Glauber dynamics of the hard-core gas on the honeycomb lattice with a site on every edge

Every site of the honeycomb lattice with a site on every edge (each corner site has 3 neighbours; each edge site has 2 neighbours) has a particle (●) or none (○). A configuration's weight has a factor 0 per bond with both ends occupied, 1/4 per particle on corner sites and 3 per particle on edge sites. At rate 1 each site is redrawn given the rest. Bound the generator's least nonzero decay rate Δ, for all large periodic systems whose sides are multiples of 6 cells.

All bounds and ranges are rounded outwards (lower limits down, upper ones up). The percentage width comes from the printed bounds.

Dobrushin's bound. A one-site difference between two coupled copies heals at rate 1. It spreads to a neighbour no faster than its influence, the total variation by which it changes that neighbour's law. So Δ ≥ 1 − Σ influence. Throughout, outside neighbours are treated as independent, even if shared or adjacent, which only adds cases. A site's law, as one neighbour (the partner) changes, with one row for each value of its odds:
other neighbours | odds ●:○ without the partner | P(●) if the partner is ●, ○ | influence
corner site:
●● | 0:1 | 0, 0 | 0
○○ | 1:4 | 0, 1/5 | 1/5
edge site:
● | 0:1 | 0, 0 | 0
○ | 3:1 | 0, 3/4 | 3/4
Here weighting corner and edge sites 19:8 multiplies each term by the neighbour's weight over the site's, and 1 − max((24/19)·3/4, (19/4)·1/5) gives Δ ≥ 1/20.

Pairs. Minus the generator is a sum H of projectors hₓ = 1 − (conditional average over site x), which commute unless adjacent, so H² ≥ H + Σ{h,h′} over bonds. Also {h,h′} ≥ −c(th + h′/t) for any t > 0, with c the two sites' maximal correlation given the rest. The largest distinct values:
their odds without each other | joint weights | c²
1:4, 3:1 | [[0,1], [12,4]] | 12²/(1·16·12·5) = 3/20
So c ≤ 0.3873. Then weighting corner and edge sites 11:9 multiplies each term by the neighbour's weight over the site's, and 1 − max((27/11)·0.3873, (22/9)·0.3873) gives Δ ≥ 0.0493.

Clusters. A semidefinite program shares the products in H² among the bonds and the connected sets of k sites, so that each set's Σb{h,h′} + Σah is ≥ 0 for every boundary. Then Δ ≥ 1 − Σa, summed over the sets that contain a site.
k | shapes | boundary cases | Δ ≥ (each a constant) | Δ ≥ (each a depends on the neighbours) | unknowns in the latter | seconds
2 | 1 | 3 | 0.0513 | 0.0513 | 2 | 0.01
3 | 2 | 11 | 0.329 | 0.329 | 10 | 0.03
4 | 2 | 15 | 0.458 | 0.458 | 16 | 0.05
5 | 3 | 25 | 0.564 | 0.564 | 31 | 0.1
Without the positive products of non-neighbours, k = 5 gives 0.181.

Upper bound. Δ ≤ ⟨H²⟩/⟨H⟩ for any test function. Take Σεₓuₓ, with u = 1, 0 on ●, ○ and ε alternating in sign, of size 4:1 on corner and edge sites. With dₓ = hₓuₓ, the ratio is 1 + 2Σ_bonds Re(ε*ε′)⟨dd′⟩/Σ_sites |ε|²⟨d²⟩. Each average lies between its extremes over all boundary conditions of a surrounding patch:
patch | ⟨d²⟩ corner | ⟨d²⟩ edge | ⟨dd′⟩ | Δ ≤
5 sites (0.01 s) | 0.0031 to 0.0548 | 0.164 to 0.187 | 0.0021 to 0.0353 | 0.957
10 sites (0.02 s) | 0.00314 to 0.00506 | 0.183 to 0.187 | 0.00229 to 0.00322 | 0.848
14 sites (0.03 s) | 0.00322 to 0.00454 | 0.1854 to 0.1861 | 0.00234 to 0.00322 | 0.841
20 sites (0.7 s) | 0.00322 to 0.00327 | 0.1855 to 0.1861 | 0.00237 to 0.00289 | 0.829
Per cell, the last is 1 + (−48·0.00237)/(32·0.00327 + 3·0.1861). So 0.564 ≤ Δ ≤ 0.829, a width of 32% of the upper bound.